Enclosing the natural occupation numbers of quartet BeP

BeP has a bond of 2.08 Å, with z pointing from Be to P. Ĥ is the Coulomb Hamiltonian of 7 electrons (12 more are frozen) in 8 orbitals: 5σ² 6σ² 2π² 7σ¹ of Hartree–Fock (ROHF) in cc-pVTZ, and the 3 virtual combinations closest to the ANO-RCC-MB space. Its rounded integrals define a finite-basis problem, not the continuum one. Energies are in mEh, with totals counted from E(ROHF) = −355.322 Eh. The spin-averaged Fock levels are 5σ −728 (80% on P), 6σ −388 (80% on P), 2π −165 (91% on P), 7σ −116 (97% on Be), 3π 135 (91% on Be) and 8σ 352 (63% on Be). Percentages are uncertified weights of orbitals on atoms and, below, of vectors in excitations i → a of the ROHF determinant (only the largest are listed).

ψ is the lowest of 352 ⁴A₂ states (in C₂v), and n₁ ≥ … ≥ n₈ are the eigenvalues of its spin-summed one-electron density matrix. Given sharp floors L under its energy and β under the next level, bound them from the energies E and occupations of trial states φ: configuration interaction truncated by excitation rank. Bounds are rounded outwards. Widths are taken from the printed bounds; other table entries, intermediate steps and diagnostics use unrounded values.

As an exception, sums of occupations come from their rounded bounds. The margin (±) from Weyl's inequality is rounded up.

The second ⁴A₂ level (64% 6σ → 7σ), rounded down, is β = 125. A verified Cholesky factorization of Ĥ − β plus a rank-one term proves that only ψ lies below it (this step needs the whole matrix, and is not timed below). A converged Temple bound gives L ≈ −26.061. By Eckart, the angle between φ and ψ has sin²θ ≤ (E − L)/(β − L). Half of any orbital's occupation is a probability, sin²α, and no measurement separates two states by more than their angle, so α moves by at most θ. By min–max this holds for each n_k.

CISD lies 0.96110 above L, so θ ≤ arcsin √(0.96110/151.061) ≈ 0.07985. Its n₆ = 0.0216 has α = 0.1042, so ψ's lies between 2 sin²(0.1042 − θ) and 2 sin²(0.1042 + θ), in [0.001, 0.067]. Its n₂ = 1.9578 has α = 1.4250, so ψ's lies between 2 sin²(1.4250 − θ) and 2 sin²(1.4250 + θ), in [1.899, 1.992]. Weyl's inequality with the trace distance gives only n₆ = 0.0216 ± 0.160, which does not even prove it positive. The last column divides by the uncertified true n₆ = 0.0234.
φ | dimension | ms to find φ | E − L | θ ≤ | true θ (uncertified) | n₂ of φ | of ψ | n₆ of φ | of ψ | width/n₆
ROHF | 1 | <0.1 | 26.1 | 0.429 | 0.23 | 2 | [1.654, 2] | 0 | [0, 0.346] | 15
CIS | 14 | 0.1 | 23.3 | 0.404 | 0.21 | 1.9958 | [1.622, 2] | 0.0051 | [0, 0.385] | 16
CISD | 83 | 0.2 | 0.961 | 0.0799 | 0.031 | 1.9578 | [1.899, 1.992] | 0.0216 | [0.001, 0.067] | 2.8
CISDT | 220 | 1 | 0.0884 | 0.0242 | 0.0081 | 1.9536 | [1.937, 1.968] | 0.0232 | [0.013, 0.035] | 0.94
CISDTQ | 330 | 3 | 0.00349 | 0.00481 | 0.0013 | 1.9532 | [1.9502, 1.9561] | 0.0234 | [0.0214, 0.0256] | 0.18

With CISDTQ's θ ≤ 0.00481:
occupation | φ's natural orbital | in φ | α | in ψ
n₁ | 87% 5σ | 1.9917 | 1.5062 | [1.9903, 1.9929]
n₂ | 87% 6σ | 1.9532 | 1.4172 | [1.9502, 1.9561]
n₃, n₄ | 100% 2π | 0.9986 | 0.7847 | [0.989, 1.009]
n₅ | 99% 7σ | 0.9878 | 0.7793 | [0.978, 0.998]
n₆, n₇ | 100% 3π | 0.0234 | 0.1085 | [0.0214, 0.0256]
n₈ | 100% 8σ | 0.0231 | 0.1078 | [0.0211, 0.0253]

The weak occupations, from n₆ on, add up to [0.063, 0.077], while 7 less the others gives [0.035, 0.104]. Between 0.02 and 1.98, a common rule for choosing active orbitals, lie n₂ to n₈, and provably no others. Lowering L by 0.1 would widen n₆ to [0.013, 0.037], by 1 to [0.001, 0.072] and by 10 to [0, 0.249].

Varying Be–P, with new orbitals, CISDTQ gives:
Be–P | E − L | β − L | θ ≤ | n₂ of φ | of ψ | n₆ of φ | of ψ
1.80 Å | 0.00304 | 179 | 0.00413 | 1.9701 (6σ) | [1.9680, 1.9721] | 0.0190 (3π) | [0.0174, 0.0207]
2.08 Å | 0.00349 | 151 | 0.00481 | 1.9532 (6σ) | [1.9502, 1.9561] | 0.0234 (3π) | [0.0214, 0.0256]
2.40 Å | 0.00301 | 114 | 0.00513 | 1.9134 (6σ) | [1.9091, 1.9176] | 0.0457 (8σ) | [0.0427, 0.0489]

So n₆ rises at each step from 1.80 Å to 2.40 Å.